Testing whether energies add for a linear rotor in an axial field

(a) A linear rotor has H = L² + V with V = 6 cos θ − cos²θ + cos³θ, in units of its rotational constant. E₀ is its lowest energy. The ground state has no node, so work among functions of θ alone. Here ∇²ψ = ψ″ + ψ′ cot θ, with weight sin θ. With c = cos θ ∈ [−1, 1], V = c³ − c² + 6c. Let e₁ and e₂ be the corresponding energies with V replaced by V₁ = −c² and by V₂ = c³ + 6c. Prove or refute the claim E₀ ≥ e₁ + e₂.
(b) As in (a), with V = 6 cos θ − 2 cos²θ + cos³θ (which becomes c³ − 2c² + 6c) and V₁ = −2c².
(c) As in (a), with V = 6 cos θ − 10 cos²θ + cos³θ (which becomes c³ − 10c² + 6c) and V₁ = −10c².

Bounds are rounded outwards (lower ones down, upper ones up). Percentages and bounds on e₁ + e₂ come from the rounded numbers as printed.

(a) Adding the two Hamiltonians counts the kinetic energy twice, so the claim is not automatic. For real W(θ), integrating ‖ψ′ + Wψ‖² by parts gives H = A†A + U, with A = d/dθ + W and U = V + div W − W², where div W = W′ + W cot θ. As A†A ≥ 0, H ≥ inf U, and a number lies under U if the difference can be written with no negative term.

For V₁. With W = ac sin θ, U = a²c⁴ + (−a² + 3a − 1)c² − a, and inf U is largest near a = 0.342. For W = (c/3) sin θ,
  div W = c² − 1/3 and W² = c²/9 − c⁴/9
  U = c⁴/9 − c²/9 − 1/3
  U + 13/36 = c⁴/9 − c²/9 + 1/36 = (1/9)(c² − 1/2)² ≥ 0
so e₁ ≥ −13/36 > −0.362.

For V₂. With W = a sin θ, U = c³ + a²c² + (2a + 6)c − a², and inf U is largest near a = −1.69. For W = −(17/10) sin θ,
  div W = −17c/5 and W² = 289/100 − 289c²/100
  U = c³ + 289c²/100 + 13c/5 − 289/100
  U + 291/80 = c³ + 289c²/100 + 13c/5 + 299/400 = (c + 7/10)²(c + 5/4) + (6/25)(c + 3/4)² ≥ 0
so e₂ ≥ −291/80 > −3.638.

For V. Take ψ = 1 − 3c + 5c²/2, so that ψ′ = (3 − 5c) sin θ. Averaging over the normalized measure, ⟨cⁿ⁺²⟩/⟨cⁿ⟩ = (n + 1)/(n + 3) and odd moments vanish, so ⟨c²⟩ = 1/3, ⟨c⁴⟩ = 1/5 and ⟨c⁶⟩ = 1/7. Then
  norm = ⟨25c⁴/4 − 15c³ + 14c² − 6c + 1⟩ = 5/4 + 14/3 + 1 = 83/12
  kinetic = ⟨−25c⁴ + 30c³ + 16c² − 30c + 9⟩ = −5 + 16/3 + 9 = 28/3
  potential = ⟨25c⁷/4 − 85c⁶/4 + 133c⁵/2 − 110c⁴ + 91c³ − 37c² + 6c⟩ = −85/28 − 22 − 37/3 = −3139/84
and E₀ ≤ (28/3 − 3139/84)/(83/12) = −2355/581 < −4.053.

So E₀ ≤ −4.053 < −4.000 ≤ e₁ + e₂, and the claim is false. Numerically (uncertified) e₁ ≈ −0.3486, e₂ ≈ −3.5533 and E₀ ≈ −4.1642, so the sum is off by 6.8% of the zero-point energy (3.84).

(b) For V₁. With W = ac sin θ, U = a²c⁴ + (−a² + 3a − 2)c² − a, and inf U is largest near a = 0.684. For W = (2c/3) sin θ,
  div W = 2c² − 2/3 and W² = 4c²/9 − 4c⁴/9
  U = 4c⁴/9 − 4c²/9 − 2/3
  U + 7/9 = 4c⁴/9 − 4c²/9 + 1/9 = (4/9)(c² − 1/2)² ≥ 0
so e₁ ≥ −7/9 > −0.78.

For V₂. With W = a sin θ, U = c³ + a²c² + (2a + 6)c − a², and inf U is largest near a = −1.69. For W = −(5/3) sin θ,
  div W = −10c/3 and W² = 25/9 − 25c²/9
  U = c³ + 25c²/9 + 8c/3 − 25/9
  U + 11/3 = c³ + 25c²/9 + 8c/3 + 8/9 = (c + 1)[(c + 8/9)² + 8/81] ≥ 0
so e₂ ≥ −11/3 > −3.67.

For V. Take ψ = 1 − 4c + 4c², so that ψ′ = (4 − 8c) sin θ. Averaging over the normalized measure, ⟨cⁿ⁺²⟩/⟨cⁿ⟩ = (n + 1)/(n + 3) and odd moments vanish, so ⟨c²⟩ = 1/3, ⟨c⁴⟩ = 1/5 and ⟨c⁶⟩ = 1/7. Then
  norm = ⟨16c⁴ − 32c³ + 24c² − 8c + 1⟩ = 16/5 + 8 + 1 = 61/5
  kinetic = ⟨−64c⁴ + 64c³ + 48c² − 64c + 16⟩ = −64/5 + 16 + 16 = 96/5
  potential = ⟨16c⁷ − 64c⁶ + 184c⁵ − 248c⁴ + 161c³ − 50c² + 6c⟩ = −64/7 − 248/5 − 50/3 = −7918/105
and E₀ ≤ (96/5 − 7918/105)/(61/5) = −5902/1281 < −4.60.

So E₀ ≤ −4.60 < −4.45 ≤ e₁ + e₂, and the claim is false. Numerically (uncertified) e₁ ≈ −0.729, e₂ ≈ −3.553 and E₀ ≈ −4.796, so the sum is off by 12% of the zero-point energy (4.20).

(c) For V₁. With W = ac sin θ, U = a²c⁴ + (−a² + 3a − 10)c² − a, and inf U is largest near a = 2.52. For W = (5c/2) sin θ,
  div W = 15c²/2 − 5/2 and W² = 25c²/4 − 25c⁴/4
  U = 25c⁴/4 − 35c²/4 − 5/2
  U + 89/16 = 25c⁴/4 − 35c²/4 + 49/16 = (25/4)(c² − 7/10)² ≥ 0
so e₁ ≥ −89/16 > −5.57.

For V₂. With W = a sin θ, U = c³ + a²c² + (2a + 6)c − a², and inf U is largest near a = −1.69. For W = −(5/3) sin θ,
  div W = −10c/3 and W² = 25/9 − 25c²/9
  U = c³ + 25c²/9 + 8c/3 − 25/9
  U + 11/3 = c³ + 25c²/9 + 8c/3 + 8/9 = (c + 1)[(c + 8/9)² + 8/81] ≥ 0
so e₂ ≥ −11/3 > −3.67.

For V. Take ψ = 1 − 7c + 8c², so that ψ′ = (7 − 16c) sin θ. Averaging over the normalized measure, ⟨cⁿ⁺²⟩/⟨cⁿ⟩ = (n + 1)/(n + 3) and odd moments vanish, so ⟨c²⟩ = 1/3, ⟨c⁴⟩ = 1/5 and ⟨c⁶⟩ = 1/7. Then
  norm = ⟨64c⁴ − 112c³ + 65c² − 14c + 1⟩ = 64/5 + 65/3 + 1 = 532/15
  kinetic = ⟨−256c⁴ + 224c³ + 207c² − 224c + 49⟩ = −256/5 + 69 + 49 = 334/5
  potential = ⟨64c⁷ − 752c⁶ + 1569c⁵ − 1336c⁴ + 531c³ − 94c² + 6c⟩ = −752/7 − 1336/5 − 94/3 = −42626/105
and E₀ ≤ (334/5 − 42626/105)/(532/15) = −8903/931 < −9.56.

So E₀ ≤ −9.56 < −9.24 ≤ e₁ + e₂, and the claim is false. Numerically (uncertified) e₁ ≈ −4.977, e₂ ≈ −3.553 and E₀ ≈ −10.382, so the sum is off by 28% of the zero-point energy (6.62).